Handy–Bessis bounds for the well 2x⁶ + 2x²

A particle on the whole line has H = ½p² + V, with V = 2x⁶ + 2x² and ħ = m = 1. Bound the lowest level, E₀.

Bounds, including derived ones, are rounded outwards (lower ones down, upper ones up). Widths come from the printed numbers.

The lowest state has no node, so μₜ = ∫xᵗψ dx are the moments of a positive measure. For a test function h, (H − E)h = R with
  R = −0.5h″ + (2x⁶ + 2x² − E)h.
At E = E₀, ∫Rψ dx = 0. Taking h = xᵗ for even t gives
  2μₜ₊₆ + 2μₜ₊₂ − Eμₜ − 0.5t(t − 1)μₜ₋₂ = 0
With μ₀ = 1, in terms of E, μ₂ and μ₄,
  μ₆ = 0.5E − μ₂
  μ₈ = 0.5 + 0.5Eμ₂ − μ₄
  μ₁₀ = −0.5E + 4μ₂ + 0.5Eμ₄
  μ₁₂ = −0.5 + 0.25E² − Eμ₂ + 8.5μ₄
  μ₁₄ = 7.75E − 18μ₂ + 0.25E²μ₂ − Eμ₄

Their Hankel matrix must be positive. For instance,
  μ₂μ₆ − μ₄² = 0.5Eμ₂ − μ₂² − μ₄² ≥ 0
  μ₄μ₈ − μ₆² = −0.25E² + Eμ₂ + 0.5μ₄ − μ₂² + 0.5Eμ₂μ₄ − μ₄² ≥ 0
Where that fails, some h has R > 0, which the integral above forbids at E₀. At E = 0.9,
  h = x⁴ − 3x² + 3.2
  h″ = 12x² − 6
  R = 2x¹⁰ − 6x⁸ + 8.4x⁶ − 6.9x⁴ + 3.1x² + 0.12
R is positive, with minimum 0.12 at x = 0. As h > 0 too, the local energy E + R/h exceeds E, and E₀ > 0.9 (Barta).
At E = 1.24,
  h = x⁶ − 6.4x⁴ + 15x² − 12.4
  h″ = 30x⁴ − 76.8x² + 30
  R = 2x¹² − 12.8x¹⁰ + 32x⁸ − 38.84x⁶ + 22.936x⁴ − 5x² + 0.376
R is positive, with minimum 0.023 at x ≈ ±0.412. Here h changes sign at x ≈ ±1.41. Kept only where h < 0, so that hR < 0, the test function is a trial state of energy below E, so E₀ < 1.24.
The table has the best bounds found as more moments are used, each with an exactly checked h. Diagonalization guides the search for E. The interval's width is relative to the first excitation energy, E₁ − E₀ ≈ 2.82.

moments up to | largest parity block | E₀ | width | seconds
x⁶ | 2 | ≥ −0.1 | — | 0.02
x⁸ | 3 | ≥ −0.1 | — | 0.02
x¹⁰ | 3 | ≥ 0.99 | — | 0.03
x¹² | 4 | [0.99, 1.228] | 0.084 | 0.03
x¹⁴ | 4 | [1.184, 1.228] | 0.016 | 0.04
x¹⁶ | 5 | [1.184, 1.215] | 0.011 | 0.04
x²⁰ | 6 | [1.192, 1.2019] | 0.0035 | 0.04
x²⁴ | 7 | [1.19998, 1.20030] | 1.1×10⁻⁴ | 0.06
x²⁸ | 8 | [1.200082, 1.200134] | 1.8×10⁻⁵ | 0.07
x³² | 9 | [1.200095, 1.2001088] | 4.9×10⁻⁶ | 0.08
x⁴⁰ | 11 | [1.20010720, 1.20010732] | 4.3×10⁻⁸ | 0.1

Any positive factor may multiply both the measure and the test function, which changes the recursion. With moments up to x¹², and factors scaled to the diagonalized state's size:

factor | E₀ | width
exp(−0.6x²) | [1.181, 1.27] | 0.032
exp(−1.5x²) | [1.12, 1.222] | 0.036
exp(−4x²) | [−0.3, 1.59] | 0.67
exp(−0.6x⁴) | ≤ 2.6 | —
exp(−1.5x⁴) | ≤ 1.55 | —
exp(−4x⁴) | ≤ 1.9 | —

With the factor exp(−0.6x²),
  R = −0.5h″ + 1.2xh′ + (2x⁶ + 1.28x² + 0.6 − E)h
  2μₜ₊₆ + 1.28μₜ₊₂ + [0.6(2t + 1) − E]μₜ − 0.5t(t − 1)μₜ₋₂ = 0
At E = 1.17,
  h = x⁶ − 16x² + 27.8
  h′ = 6x⁵ − 32x
  h″ = 30x⁴ − 32
  R = 2x¹² − 30.72x⁸ + 62.23x⁶ − 35.48x⁴ + 6.304x² + 0.154
R is positive, with minimum 0.15 at x = 0. Also h > 0, so E₀ > 1.17.
At E = 1.23,
  h = x⁸ − 7x⁶ + 90x² − 144.4
  h′ = 8x⁷ − 42x⁵ + 180x
  h″ = 56x⁶ − 210x⁴ + 180
  R = 2x¹⁴ − 14x¹² + 1.28x¹⁰ + 180.01x⁸ − 362.79x⁶ + 220.2x⁴ − 25.532x² + 0.972
R is positive, with minimum 0.14 at x ≈ ±0.263. Here h changes sign at x ≈ ±1.46, so E₀ < 1.23.

moments up to | E₀ with this factor | width | seconds
x⁶ | ≥ 0.5 | — | 0.02
x⁸ | [0.5, 1.29] | 0.28 | 0.03
x¹⁰ | [1.09, 1.29] | 0.071 | 0.03
x¹² | [1.181, 1.27] | 0.032 | 0.03
x¹⁴ | [1.181, 1.224] | 0.015 | 0.03
x¹⁶ | [1.181, 1.206] | 0.0089 | 0.04
x²⁰ | [1.1994, 1.2012] | 6.4×10⁻⁴ | 0.05
x²⁴ | [1.20002, 1.20020] | 6.4×10⁻⁵ | 0.07
x²⁸ | [1.200080, 1.2001107] | 1.1×10⁻⁵ | 0.07
x³² | [1.2001065, 1.2001107] | 1.5×10⁻⁶ | 0.09
x⁴⁰ | [1.20010724, 1.20010728] | 1.4×10⁻⁸ | 0.1

E₀ is concave in the coefficient of x⁶ in V, with slope ⟨x⁶⟩. The same method gives E₀ ≥ 1.1807339 at 1.7 and E₀ ≥ 1.2180032 at 2.3. The chords to E₀ ≤ 1.20010728 at 2 put ⟨x⁶⟩ in [0.0596, 0.0646], and diagonalization gives 0.0619.

Perturbation theory about the oscillator 4.5x², whose lowest state is exp(−1.5x²), multiplies that state by 1 + h₁ + h₂ + …, with
  h₁ = (10x² − 5x⁴ − 4x⁶)/36
  h₂ = (4900x² + 6400x⁴ − 580x⁶ + 945x⁸ + 2664x¹⁰ + 720x¹²)/116640
Its partial sums, of the terms as rounded, compare with the best bounds on E₀ as follows.

order | energy term | sum | (sum − nearer bound)/(E₁ − E₀)
0 and 1 | 11/9 ≈ 1.2222 | 1.2222 | 0.0078
2 | −245/5832 ≈ −0.0420 | 1.1802 | −0.0071
3 | ≈ 0.0888 | 1.2690 | 0.024
4 | ≈ −0.4379 | 0.8311 | −0.13
5 | ≈ 3.2907 | 4.1218 | 1.0
6 | ≈ −35.3329 | −31.2111 | −11

Let E* be the lowest level for odd states. With test functions x exp(−0.6x²) h,
  R = −0.5h″ + (1.2x − x⁻¹)h′ + (2x⁶ + 1.28x² + 1.8 − E)h
  2μₜ₊₆ + 1.28μₜ₊₂ + [0.6(2t + 3) − E]μₜ − 0.5t(t + 1)μₜ₋₂ = 0
  μ₆ = −0.9 + 0.5E − 0.64μ₂
  μ₈ = 1.5 − 2.1μ₂ + 0.5Eμ₂ − 0.64μ₄
  μ₁₀ = (720 − 400E + 6762μ₂ − 4125μ₄ + 625Eμ₄)/1250
At E = 3.8,
  h = x⁴ − 5x² + 6.8
  h′ = 4x³ − 10x
  h″ = 12x² − 10
  R = 2x¹⁰ − 10x⁸ + 14.88x⁶ − 3.6x⁴ − 3.296x² + 1.4
R is positive, with minimum 0.15 at x ≈ ±0.713. Also h > 0, so E* > 3.8.
At E = 4.06,
  h = x⁸ − 5x⁶ − 3x⁴ + 51x² − 70.5
  h′ = 8x⁷ − 30x⁵ − 12x³ + 102x
  h″ = 56x⁶ − 150x⁴ − 36x² + 102
  R = 2x¹⁴ − 10x¹² − 4.72x¹⁰ + 102.94x⁸ − 205.54x⁶ + 162.66x⁴ − 53.1x² + 6.33
R is positive, with minimum 0.30 at x ≈ ±0.551. Here h changes sign at x ≈ ±1.64, so E* < 4.06.
Moments up to x⁴⁰ put E* in [4.01991674, 4.01991702], and E* − E₀ in [2.81980946, 2.81980978].